Concavity between exact solutions for a sextic potential in three dimensions

(a) A particle in three dimensions has H = −∇² + V with V = 9r⁶ − 6r⁴ − 40r² (ħ²/2m = 1). E₀ is its lowest energy with angular momentum ℓ = 1. Enclose E₀ using nearby potentials whose lowest states are known in closed form.
(b) As in (a), with V = 9r⁶ − 12r⁴ − 37r².

Bounds, including those on roots, are rounded outwards (lower ones down, upper ones up). Gaps and percentages come from the rounded numbers as printed.

(a) Writing ψ = rYf(r), with Y a spherical harmonic, makes f a radial function in 5 dimensions, with ∇²f = f″ + 4f′/r and weight r⁴.

Let λ be the coefficient of r² in V, here −40. The lowest level E(λ) is a minimum of linear functions, so it is concave. With φ = e^(r²/2 − 3r⁴/4),
  Hφ = [(λ + 20)r² − 5]φ
  H(r²φ) = [(λ + 32)r⁴ − 9r² − 10]φ
  H(r⁴φ) = [(λ + 44)r⁶ − 13r⁴ − 28r²]φ
  H(r⁶φ) = [(λ + 56)r⁸ − 17r⁶ − 54r⁴]φ
At λ = −12N − 20, H keeps polynomials of degree N in r², times φ. The N + 1 eigenfunctions so found have at most N nodes, so they are the lowest.

N = 0, λ = −20: E = −5.

N = 1, λ = −32: the matrix [[−5, −10], [−12, −9]] has the characteristic polynomial E² + 14E − 75, with lowest root −7 − 2√31, between −18.1356 and −18.1355.

N = 2, λ = −44: the matrix [[−5, −10, 0], [−24, −9, −28], [0, −12, −13]] has the characteristic polynomial (E − 15)(E² + 42E + 281), with lowest root −21 − 4√10, between −33.6492 and −33.6491.

N = 3, λ = −56: the matrix [[−5, −10, 0, 0], [−36, −9, −28, 0], [0, −24, −13, −54], [0, 0, −12, −17]] has the characteristic polynomial E⁴ + 44E³ − 994E² − 30212E + 77385, with lowest root between −51.3256 and −51.3255.

The chord from N = 1 to 2 lies under the curve, so E₀ ≥ (1/3)(−18.1356) + (2/3)(−33.6492) ≥ −28.478. The chord from N = 3 to 2, continued, lies over it: E₀ ≤ (4/3)(−33.6491) − (1/3)(−51.3256) ≤ −27.7569. The chord from N = 0 to 1, continued, lies over it: E₀ ≤ (5/3)(−18.1355) − (2/3)(−5) ≤ −26.8925.

A rough trial state does no better. Take f = φ = r⁵ e^(−3r²), so that f′/φ = 5/r − 6r. Averaging over the normalized φ², ⟨rⁿ⁺²⟩/⟨rⁿ⟩ = (n + 15)/12, so ⟨1/r²⟩ = 12/13, ⟨r²⟩ = 5/4, ⟨r⁴⟩ = 85/48 and ⟨r⁶⟩ = 1615/576. Then
  kinetic = ⟨36r² − 60 + 25/r²⟩ = 45 − 60 + 300/13 = 105/13
  potential = ⟨9r⁶ − 6r⁴ − 40r²⟩ = 1615/64 − 85/8 − 50 = −2265/64
and E₀ ≤ 105/13 − 2265/64 = −22725/832 < −27.3137.

So −28.4780 ≤ E₀ ≤ −27.7569, a gap of 4.8% of the height above the bottom of the well (15.0). Numerically (uncertified) E₀ ≈ −28.22604. On the same scale the lower bound misses it by 1.7%, and the upper bounds −27.7569, −26.8925 and −27.3137 by 3.1%, 8.9% and 6.1%.

(b) Let λ be the coefficient of r² in V, here −37. With φ = e^(r² − 3r⁴/4),
  Hφ = [(λ + 17)r² − 10]φ
  H(r²φ) = [(λ + 29)r⁴ − 18r² − 10]φ
  H(r⁴φ) = [(λ + 41)r⁶ − 26r⁴ − 28r²]φ
  H(r⁶φ) = [(λ + 53)r⁸ − 34r⁶ − 54r⁴]φ
At λ = −12N − 17, H keeps polynomials of degree N in r², times φ.

N = 0, λ = −17: E = −10.

N = 1, λ = −29: the matrix [[−10, −10], [−12, −18]] has the characteristic polynomial E² + 28E + 60, with lowest root −14 − 2√34, between −25.662 and −25.6619.

N = 2, λ = −41: the matrix [[−10, −10, 0], [−24, −18, −28], [0, −12, −26]] has the characteristic polynomial E³ + 54E² + 332E − 4920, with lowest root between −43.8782 and −43.8781.

N = 3, λ = −53: the matrix [[−10, −10, 0, 0], [−36, −18, −28, 0], [0, −24, −26, −54], [0, 0, −12, −34]] has the characteristic polynomial E⁴ + 88E³ + 1064E² − 33760E − 270960, with lowest root between −64.3119 and −64.3118.

The chord from N = 1 to 2 lies under the curve, so E₀ ≥ (1/3)(−25.662) + (2/3)(−43.8782) ≥ −37.8062. The chord from N = 3 to 2, continued, lies over it: E₀ ≤ (4/3)(−43.8781) − (1/3)(−64.3119) ≤ −37.0668. The chord from N = 0 to 1, continued, lies over it: E₀ ≤ (5/3)(−25.6619) − (2/3)(−10) ≤ −36.1031.

A rough trial state does no better. Take f = φ = r⁹ e^(−15r²/4), so that f′/φ = 9/r − 15r/2. Averaging over the normalized φ², ⟨rⁿ⁺²⟩/⟨rⁿ⟩ = (n + 23)/15, so ⟨1/r²⟩ = 5/7, ⟨r²⟩ = 23/15, ⟨r⁴⟩ = 23/9 and ⟨r⁶⟩ = 23/5. Then
  kinetic = ⟨225r²/4 − 135 + 81/r²⟩ = 345/4 − 135 + 405/7 = 255/28
  potential = ⟨9r⁶ − 12r⁴ − 37r²⟩ = 207/5 − 92/3 − 851/15 = −46
and E₀ ≤ 255/28 − 46 = −1033/28 < −36.8928.

So −37.8062 ≤ E₀ ≤ −37.0668, a gap of 4.7% of the height above the bottom of the well (15.8). Numerically (uncertified) E₀ ≈ −37.54456. On the same scale the lower bound misses it by 1.7%, and the upper bounds −37.0668, −36.1031 and −36.8928 by 3.0%, 9.1% and 4.1%.